The equation of state of the two-orbital Kanamori model on the two-leg ladder

Spin-½ electrons move on an infinite one-dimensional lattice with sites A and B in each cell. Each site i also has a second orbital, labelled i′. Each cell's bonds, with the far end's cell offset in brackets, are of two types:
  α (legs): A–A(1), B–B(1)
  β (rungs): A–B
Each site has three bonds.

  H = Σ_bonds [−t T_ij − t′ T_i′j′] + Σ_sites [U d_i + U₂ d_i′ + U′ n_i n_i′ − J_H(2 S_i·S_i′ + (1/2) n_i n_i′ − P_ii′)],

with T_ij = Σ_σ (c†_iσ c_jσ + h.c.), n_i = n_i↑ + n_i↓, d_i = n_i↑ n_i↓, S_i the spin at i and P_ij = c†_i↑ c†_i↓ c_j↓ c_j↑ + h.c. Here t = 1, t′ = 0.2, U = 4, U₂ = 4, U′ = 3.2 and J_H = 0.4. Let e(n) be the ground-state energy per site at n electrons per site. What do bounds on it prove about the chemical potential, the charge gap at n = 2 and phase separation?

Bounds are rounded outwards (lower ones down, upper ones up), and the lines' intercepts down; a tiny safety margin can shift even round values. Percentages come from the printed numbers.

Lower bounds come from Anderson's argument. In a symmetry-averaged state equivalent terms have equal means, so one cell of H − μ Σ (n_i + n_i′) has the same mean as any cluster operator h with the same total coefficient for each type of term. That mean is at least the lowest level of h over all particle numbers, or the sum of these if several clusters share h. All sites are equivalent. The coefficients are optimized on the sites A0 B0 (I) and A0 A1 (II), and then on A0 A1 B1 A2, there with T_ij and S_i·S_j allowed on further pairs, in 11 s a point. Sites are named by position, so B1 is site B of cell 1. Upper bounds are from matrix-product states of bond dimension up to 56. The gap between the two is given relative to the energy that the upper bound gains over uncorrelated sites, filled at random so as to minimize just the on-site terms.

At n = 2, with sites numbered from 1 as listed, the coefficients on two sites, at μ = 3.462, round to
  h on I = −T_12 − 0.2 T_1′2′ + 0.267(P_11′ + P_22′)/2 − 0.533(S_1·S_1′ + S_2·S_2′)/2 + 2.667(d_1 + d_2)/2 + 2.667(d_1′ + d_2′)/2 + 2(n_1 n_1′ + n_2 n_2′)/2 − 2.308(n_1 + n_2)/2 − 2.308(n_1′ + n_2′)/2.
  h on II = −2 T_12 − 0.4 T_1′2′ + 0.533(P_11′ + P_22′)/2 − 1.067(S_1·S_1′ + S_2·S_2′)/2 + 5.333(d_1 + d_2)/2 + 5.333(d_1′ + d_2′)/2 + 4(n_1 n_1′ + n_2 n_2′)/2 − 4.616(n_1 + n_2)/2 − 4.616(n_1′ + n_2′)/2.
With 0, 1, 2, … electrons the lowest levels are about 0.00, −2.15, −3.75, −4.219, −4.219, −3.19, −1.70, 0.92, 4.10 on I; 0.00, −4.31, −7.50, −8.438, −8.438, −6.39, −3.40, 1.84, 8.20 on II. The proved minima give e ≥ [−4.2190 − 8.4382 + 3.462 × 4]/2 ≥ 0.595.

The table's other lower bounds, including all those on 4 sites, come from separate certificates that are not shown. Unless stated otherwise, what follows uses the better lower bound in each row. Each certificate holds at every density, as a line of slope μ below e(n).
n | lower bound, 2 sites | lower bound, 4 sites | upper bound | uncorrelated sites | gap | the better bound's line
1/4 | −0.751 | −0.751 | −0.662 | 0 | 13% | −0.001 − 3n
1/2 | −1.501 | −1.324 | −0.978 | 0 | 35% | −1.176 − 0.296n
1 | −2.166 | −1.040 | −0.708 | 0 | 47% | −2.499 + 1.459n
3/2 | −1.136 | 0.027 | 0.468 | 1.400 | 47% | −4.217 + 2.829n
2 | 0.595 | 1.878 | 2.144 | 2.800 | 41% | −8.116 + 4.997n
5/2 | 3.864 | 5.027 | 5.468 | 6.400 | 47% | −12.726 + 7.101n
3 | 7.834 | 8.960 | 9.292 | 10.000 | 47% | −16.675 + 8.545n
13/4 | 10.667 | 11.207 | 11.570 | 12.500 | 39% | −19.509 + 9.451n
7/2 | 13.499 | 13.676 | 14.022 | 15.000 | 35% | −25.552 + 11.208n
Exactly, e(0) = 0 and e(4) = 20.

Since e is convex, its slopes on either side of n lie between those of any chords to a lower and a higher density. The best chords give:
  n = 1/4: μ ≥ (−0.751 − 0)/0.25 ≥ −3.01 and μ ≤ (−0.978 + 0.751)/0.25 ≤ −0.90
  n = 1/2: μ ≥ (−1.324 − 0)/0.5 ≥ −2.65 and μ ≤ (−0.708 + 1.324)/0.5 ≤ 1.24
  n = 1: μ ≥ (−1.040 + 0.978)/0.5 ≥ −0.13 and μ ≤ (0.468 + 1.040)/0.5 ≤ 3.02
  n = 3/2: μ ≥ (0.027 + 0.708)/0.5 ≥ 1.47 and μ ≤ (2.144 − 0.027)/0.5 ≤ 4.24
  n = 2: μ ≥ (1.878 − 0.468)/0.5 ≥ 2.82 and μ ≤ (5.468 − 1.878)/0.5 ≤ 7.18
  n = 5/2: μ ≥ (5.027 − 2.144)/0.5 ≥ 5.76 and μ ≤ (9.292 − 5.027)/0.5 ≤ 8.53
  n = 3: μ ≥ (8.960 − 5.468)/0.5 ≥ 6.98 and μ ≤ (14.022 − 8.960)/0.5 ≤ 10.13
  n = 13/4: μ ≥ (11.207 − 9.292)/0.25 ≥ 7.66 and μ ≤ (14.022 − 11.207)/0.25 ≤ 11.26
  n = 7/2: μ ≥ (13.676 − 9.292)/0.5 ≥ 8.76 and μ ≤ (20 − 13.676)/0.5 ≤ 12.65
The charge gap at n = 2, the jump of the slope, is at most 7.18 − 2.82 = 4.36. Chords cannot show that it is positive.

If two densities coexist, e is linear between them. That rules out these pairs, and any that enclose them:
  1/4 and 1: mixed with weights 2/3 and 1/3, they have energy at least −0.848, but e(1/2) ≤ −0.978;
  1/2 and 3/2: mixed with weights 1/2 and 1/2, they have energy at least −0.649, but e(1) ≤ −0.708;
  3/2 and 5/2: mixed with weights 1/2 and 1/2, they have energy at least 2.527, but e(2) ≤ 2.144;
  2 and 13/4: mixed with weights 3/5 and 2/5, they have energy at least 5.609, but e(5/2) ≤ 5.468;
  5/2 and 7/2: mixed with weights 1/2 and 1/2, they have energy at least 9.351, but e(3) ≤ 9.292;
  13/4 and 4: mixed with weights 2/3 and 1/3, they have energy at least 14.138, but e(7/2) ≤ 14.022.

At a given μ the density minimizes e − μn. A line a + sn and a trial value Φ of e − μn then require a + (s − μ)n ≤ Φ.
  At μ = 0 the state with n = 1/2 reaches −0.978, so n ≥ (−0.978 + 0.001)/(−3) ≥ 0.32 and n ≤ (−0.978 + 2.499)/1.459 ≤ 1.05.
  At μ = 2.5 the state with n = 3/2 reaches −3.282, so n ≥ (−3.282 + 1.176)/(−0.296 − 2.5) ≥ 0.75 and n ≤ (−3.282 + 8.116)/(4.997 − 2.5) ≤ 1.94.
  At μ = 5.5 the state with n = 2 reaches −8.856, so n ≥ (−8.856 + 4.217)/(2.829 − 5.5) ≥ 1.73 and n ≤ (−8.856 + 12.726)/(7.101 − 5.5) ≤ 2.42.
  At μ = 8.5 the state with n = 3 reaches −16.208, so n ≥ (−16.208 + 12.726)/(7.101 − 8.5) ≥ 2.48 and n ≤ (−16.208 + 25.552)/(11.208 − 8.5) ≤ 3.46.